Three-index conditions on a few orbitals: trans-azomethane (CH₃NNCH₃) with its C1–N1–N2–C2 dihedral at 150°, (8e, 8o)

The model geometry is C2h, with these bond lengths in Å: C1–N1, C2–N2 1.43; N1–N2 1.24; C1–H1, C1–H3, C2–H5, C2–H6 1.09; C1–H2, C2–H4 1.09. Angles: N2–N1–C1 115°, H2–C1–N1 113°, H1–C1–N1 108°. Dihedrals: H1–C1–N1–N2 122°, C2–N2–N1–C1 180°, N2–N1–C1–H2 0°. From there the two halves turn rigidly about N1–N2, until the dihedral C1–N1–N2–C2 is 150°. H is the Coulomb Hamiltonian of 8 electrons in the 8 natural orbitals of a ¹A CASSCF/6-31G solution, with 12 inner orbitals (6 a, 6 b) kept full. This finite model is defined by its integrals in double precision, and its lower bounds say nothing about the continuum.

Orbitals (C2 labels; main atomic weights):
1 (a): σ(C1–H3, C2–H5); C 2p 45%, H3/H5 1s 40%
2 (b): σ(C1–H3, C2–H5); C 2p 46%, H3/H5 1s 41%
3 (a): σ(N1–N2); N 2p 89%
4 (a): π(N1–N2); N 2p 97%
5 (b): π*(N1–N2); N 2p 96%
6 (b): σ*(N1–N2); N 2p 67%, N 2s 29%
7 (a): σ*(C1–H3, C2–H5); H3/H5 1s 54%, C 2p 31%
8 (b): σ*(C1–H3, C2–H5); H3/H5 1s 52%, C 2p 31%

The determinant Φ with occupations |22220000⟩ lies at −187.9472 hartree. E is H's lowest singlet eigenvalue, in millihartree (mEh) from there, and −E will be called the correlation energy. On which orbitals must T1 and T2′ be imposed to mend the DQG lower bound?

Energy bounds are rounded outwards (lower ones down, upper ones up). The gaps and percentages that follow come from the printed numbers.

⟨H⟩ is linear in the one- and two-electron density matrices (the moments), so its minimum under conditions that every state obeys is a lower bound, here certified in interval arithmetic. The minimizing moments are called the optimum. With annihilators a, occupations n = a†a and their total N, ⟨B†B⟩ ≥ 0 for any linear combination B of monomials aa (D), a†a† (Q) or a†a (G). For aaa (T1) or a†aa (T2), the three-electron terms cancel in ⟨B†B + BB†⟩ ≥ 0. T2′ is ⟨B†B + CC†⟩ ≥ 0, where C is of type a†aa and B adds single annihilators to it. The moments are spin-invariant, and obey the sum rules ⟨X(N − 8)⟩ = ⟨XS_z⟩ = 0 for X = 1 or a†a.

Full CI (900 ¹A functions) gives a state Ψ with the leading weights |22220000⟩ 0.924, |22202000⟩ 0.039, |22111100⟩ 0.012, |11220011⟩ 0.0072, |22020200⟩ 0.0042, |20220020⟩ 0.0019 and occupations 1.983, 1.983, 1.976, 1.905, 0.095, 0.024, 0.018, 0.018. Ψ proves E ≤ −118.0867 and is numerically exact, so a lower bound's gap to that is its own slack. DQG gives E ≥ −121.59 in 0.3 s, a gap of 3.5033 mEh, or 3.0% of the correlation energy.

Restricted to k orbitals, T1 and T2′ are matrices with one row for each operator, or k(2k² − k + 1) spin-adapted rows. The DQG optimum, with (uncertified) occupations 1.982, 1.982, 1.973, 1.898, 0.103, 0.026, 0.018, 0.018, violates them by over 10⁻⁵ on 3 of the 28 pairs, 36 of the 56 triples and 68 of the 70 quadruples of orbitals. An eigenvalue is the least value of a condition's mean square over B with coefficients of norm 1. Each line below adds the conditions on one of the most violated sets to DQG, or on all sets of a size at once, as separate matrices.
orbitals | rows | lowest eigenvalue | E ≥ | DQG gap closed
{4,6} | 14 | −0.00097 | −121.59 | 0%
{3,5} | 14 | −0.00053 | −121.59 | 0%
{1,2,4} | 48 | −0.0035 | −121.57 | 0.6%
{3,5,7} | 48 | −0.0030 | −121.59 | 0%
{1,2,5} | 48 | −0.0030 | −121.58 | 0.3%
{1,2,7,8} | 116 | −0.0059 | −121.58 | 0.3%
{1,2,3,4} | 116 | −0.0040 | −121.56 | 0.9%
{3,4,5,6} | 116 | −0.0040 | −121.05 | 15%
{2,4,6,7} | 116 | −0.0040 | −121.58 | 0.3%
all pairs | 392 | – | −121.59 | 0%
all triples | 2688 | – | −121.49 | 2.9%
all quadruples | 8120 | – | −120.68 | 26%

Now grow the best of those quadruples, 3 [σ(N1–N2)], 4 [π(N1–N2)], 5 [π*(N1–N2)] and 6 [σ*(N1–N2)], by adding each time the orbital that exposes the lowest eigenvalue. The DQG optimum violates T1 on the set. Take B₁ = a₆↑a₅↑a₄↓ and B₂ = a₆↓a₅↑a₄↑ (braces are anticommutators).
rounded mean of | Ψ | DQG
{B₁†, B₁} = n₄↓n₅↑n₆↑ + (1−n₄↓)(1−n₅↑)(1−n₆↑) = 1 − n₄↓ − n₅↑ − n₆↑ + n₄↓n₅↑ + n₄↓n₆↑ + n₅↑n₆↑ | 0.0039 | 0.0020
{B₂†, B₂} = n₄↑n₅↑n₆↓ + (1−n₄↑)(1−n₅↑)(1−n₆↓) | 0.0012 | 0.0006
{B₁†, B₂} = [n₅↑ + (1−n₅↑)]a†₄↓a†₆↑a₆↓a₄↑ = a†₄↓a†₆↑a₆↓a₄↑ | 0.0018 | 0.0024
In the last column the cross term's size exceeds the Cauchy–Schwarz limit √(0.0020×0.0006) = 0.0011. For B = B₁ − B₂, ⟨B†B + BB†⟩ = 0.0020 + 0.0006 − 2×0.0024 = −0.0022, against 0.0015 in Ψ.
The DQG optimum violates T2′ on the set. Take B₁ = a†₃↓a₅↓a₄↑ and B₂ = a†₃↑a₅↑a₄↑.
rounded mean of | Ψ | DQG
{B₁†, B₁} = (1−n₃↓)n₄↑n₅↓ + n₃↓(1−n₄↑)(1−n₅↓) = n₃↓ − n₃↓n₄↑ − n₃↓n₅↓ + n₄↑n₅↓ | 0.0043 | 0.0020
{B₂†, B₂} = (1−n₃↑)n₄↑n₅↑ + n₃↑(1−n₄↑)(1−n₅↑) | 0.0016 | 0.0009
{B₁†, B₂} = −[n₄↑ + (1−n₄↑)]a†₃↑a†₅↓a₅↑a₃↓ = −a†₃↑a†₅↓a₅↑a₃↓ | −0.0018 | −0.0024
In the last column the cross term's size exceeds the Cauchy–Schwarz limit √(0.0020×0.0009) = 0.0013. For B = B₁ + B₂, ⟨B†B + BB†⟩ = 0.0020 + 0.0009 − 2×0.0024 = −0.0019, against 0.0023 in Ψ. With 116 rows on {3,4,5,6} (0.3 s), E ≥ −121.05: 15% of the DQG gap is closed.

Adding orbital 1, 2, 7 or 8 would expose an eigenvalue of −0.0022, −0.0062, −0.0035 or −0.0021, so 2 [σ(C1–H3, C2–H5)] is next. The previous optimum violates T1 on the enlarged set. Take B₁ = a₅↑a₄↑a₂↓ and B₂ = a₅↓a₅↑a₄↑.
rounded mean of | Ψ | optimum
{B₁†, B₁} = n₂↓n₄↑n₅↑ + (1−n₂↓)(1−n₄↑)(1−n₅↑) = 1 − n₂↓ − n₄↑ − n₅↑ + n₂↓n₄↑ + n₂↓n₅↑ + n₄↑n₅↑ | 0.0010 | 0.0012
{B₂†, B₂} = n₄↑n₅↑n₅↓ + (1−n₄↑)(1−n₅↑)(1−n₅↓) | 0.0006 | 0.0007
{B₁†, B₂} = [n₄↑n₅↑ − (1−n₄↑)(1−n₅↑)]a†₂↓a₅↓ = −(1 − n₄↑ − n₅↑)a†₂↓a₅↓ | 0.0000 | 0.0016
In the last column the cross term's size exceeds the Cauchy–Schwarz limit √(0.0012×0.0007) = 0.0009. For B = B₁ − B₂, ⟨B†B + BB†⟩ = 0.0012 + 0.0007 − 2×0.0016 = −0.0013, against 0.0016 in Ψ.
The previous optimum violates T2′ on the enlarged set. Take B₁ = a†₃↓a₄↑a₃↑, B₂ = a†₅↓a₅↑a₄↑ and B₃ = a†₂↓a₅↑a₄↑.
rounded mean of | Ψ | optimum
{B₁†, B₁} = n₃↑(1−n₃↓)n₄↑ + (1−n₃↑)n₃↓(1−n₄↑) = n₃↓ − n₃↑n₃↓ + n₃↑n₄↑ − n₃↓n₄↑ | 0.0042 | 0.0041
{B₂†, B₂} = n₄↑n₅↑(1−n₅↓) + (1−n₄↑)(1−n₅↑)n₅↓ | 0.0013 | 0.0021
{B₃†, B₃} = (1−n₂↓)n₄↑n₅↑ + n₂↓(1−n₄↑)(1−n₅↑) | 0.0010 | 0.0015
{B₁†, B₂} = −[n₄↑ + (1−n₄↑)]a†₃↑a†₅↓a₅↑a₃↓ = −a†₃↑a†₅↓a₅↑a₃↓ | −0.0018 | −0.0021
{B₁†, B₃} = [n₄↑ + (1−n₄↑)]a†₂↓a†₃↑a₅↑a₃↓ = a†₂↓a†₃↑a₅↑a₃↓ | 0.0000 | −0.0011
{B₂†, B₃} = −[n₄↑n₅↑ − (1−n₄↑)(1−n₅↑)]a†₂↓a₅↓ = (1 − n₄↑ − n₅↑)a†₂↓a₅↓ | 0.0000 | −0.0016
For B = B₁ + B₂ + B₃, the last column gives ⟨B†B + BB†⟩ = 0.0041 + 0.0021 + 0.0015 − 2×0.0021 − 2×0.0011 − 2×0.0016 = −0.0019, against 0.0029 in Ψ. With 230 rows on {2,3,4,5,6} (0.4 s), E ≥ −120.89: 20% of the DQG gap is closed.

Adding orbital 1, 7 or 8 would expose an eigenvalue of −0.0030, −0.0046 or −0.0019, so 7 [σ*(C1–H3, C2–H5)] is next. The previous optimum violates T1 on the enlarged set. Take B₁ = a₇↑a₅↓a₄↑, B₂ = a₇↑a₄↑a₂↓ and B₃ = a₅↑a₄↓a₄↑.
rounded mean of | Ψ | optimum
{B₁†, B₁} = n₄↑n₅↓n₇↑ + (1−n₄↑)(1−n₅↓)(1−n₇↑) = 1 − n₄↑ − n₅↓ − n₇↑ + n₄↑n₅↓ + n₄↑n₇↑ + n₅↓n₇↑ | 0.00632 | 0.00672
{B₂†, B₂} = n₂↓n₄↑n₇↑ + (1−n₂↓)(1−n₄↑)(1−n₇↑) | 0.00439 | 0.00181
{B₃†, B₃} = n₄↑n₄↓n₅↑ + (1−n₄↑)(1−n₄↓)(1−n₅↑) | 0.00065 | 0.00103
{B₁†, B₂} = −[n₄↑n₇↑ − (1−n₄↑)(1−n₇↑)]a†₅↓a₂↓ = (1 − n₄↑ − n₇↑)a†₅↓a₂↓ | −0.00017 | −0.00053
{B₁†, B₃} = [n₄↑ + (1−n₄↑)]a†₅↓a†₇↑a₅↑a₄↓ = a†₅↓a†₇↑a₅↑a₄↓ | −0.00008 | −0.00211
{B₂†, B₃} = −[n₄↑ + (1−n₄↑)]a†₂↓a†₇↑a₅↑a₄↓ = −a†₂↓a†₇↑a₅↑a₄↓ | −0.00010 | −0.00091
For B = B₁ + 2B₂ + 3B₃, the last column gives ⟨B†B + BB†⟩ = 0.00672 + 4×0.00181 + 9×0.00103 − 4×0.00053 − 6×0.00211 − 12×0.00091 = −0.00247, against 0.02737 in Ψ.
The previous optimum violates T2′ on the enlarged set. Take B₁ = a†₇↓a₅↑a₂↑, B₂ = a†₆↓a₆↑a₄↑, B₃ = a†₅↓a₇↑a₅↑ and B₄ = a†₅↓a₅↑a₄↑, with {B₁†, B₂} = {B₂†, B₃} = 0.
rounded mean of | Ψ | optimum
{B₁†, B₁} = n₂↑n₅↑(1−n₇↓) + (1−n₂↑)(1−n₅↑)n₇↓ = n₇↓ + n₂↑n₅↑ − n₂↑n₇↓ − n₅↑n₇↓ | 0.05091 | 0.05036
{B₂†, B₂} = n₄↑n₆↑(1−n₆↓) + (1−n₄↑)(1−n₆↑)n₆↓ | 0.00839 | 0.00863
{B₃†, B₃} = n₅↑(1−n₅↓)n₇↑ + (1−n₅↑)n₅↓(1−n₇↑) | 0.00659 | 0.00687
{B₄†, B₄} = n₄↑n₅↑(1−n₅↓) + (1−n₄↑)(1−n₅↑)n₅↓ | 0.00129 | 0.00203
{B₁†, B₃} = [n₅↑ + (1−n₅↑)]a†₂↑a†₅↓a₇↓a₇↑ = a†₂↑a†₅↓a₇↓a₇↑ | −0.00037 | −0.00023
{B₁†, B₄} = −[n₅↑ + (1−n₅↑)]a†₂↑a†₅↓a₇↓a₄↑ = −a†₂↑a†₅↓a₇↓a₄↑ | −0.00128 | −0.00497
{B₂†, B₄} = [n₄↑ + (1−n₄↑)]a†₅↓a†₆↑a₆↓a₅↑ = a†₅↓a†₆↑a₆↓a₅↑ | −0.00273 | −0.00318
{B₃†, B₄} = −[n₅↑(1−n₅↓) − (1−n₅↑)n₅↓]a†₇↑a₄↑ = −(n₅↑ − n₅↓)a†₇↑a₄↑ | −0.00008 | −0.00211
For B = B₁ + 3B₂ + 2B₃ + 8B₄, the last column gives ⟨B†B + BB†⟩ = 0.05036 + 9×0.00863 + 4×0.00687 + 64×0.00203 − 4×0.00023 − 16×0.00497 − 48×0.00318 − 32×0.00211 = −0.01517, against 0.07978 in Ψ. With 402 rows on {2,3,4,5,6,7} (0.7 s), E ≥ −120.73: 25% of the DQG gap is closed.

Adding orbital 1 or 8 would expose an eigenvalue of −0.0032 or −0.0030, so 1 [σ(C1–H3, C2–H5)] is next. With 644 rows on {1,2,3,4,5,6,7} (1.8 s), E ≥ −119.798: 51% of the DQG gap is closed.

Orbital 8 [σ*(C1–H3, C2–H5)] comes last. With 968 rows on {1,2,3,4,5,6,7,8} (4.8 s), E ≥ −118.2023: 97% of the DQG gap is closed, and 0.1156 mEh (0.098% of the correlation energy) is left.

Leaving one orbital out loses part of the full gain, from DQG to T1 and T2′ on all orbitals:
orbital | occupation in Ψ | E ≥ | share of the full gain lost
1 [σ(C1–H3, C2–H5)] | 1.983 | −120.24 | 60%
2 [σ(C1–H3, C2–H5)] | 1.983 | −119.274 | 32%
3 [σ(N1–N2)] | 1.976 | −120.81 | 77%
4 [π(N1–N2)] | 1.905 | −120.52 | 68%
5 [π*(N1–N2)] | 0.095 | −120.55 | 69%
6 [σ*(N1–N2)] | 0.024 | −120.65 | 72%
7 [σ*(C1–H3, C2–H5)] | 0.018 | −118.992 | 23%
8 [σ*(C1–H3, C2–H5)] | 0.018 | −119.798 | 47%

So 7 of the 8 orbitals, with 67% of the rows, bring 53% of what all 8 gain.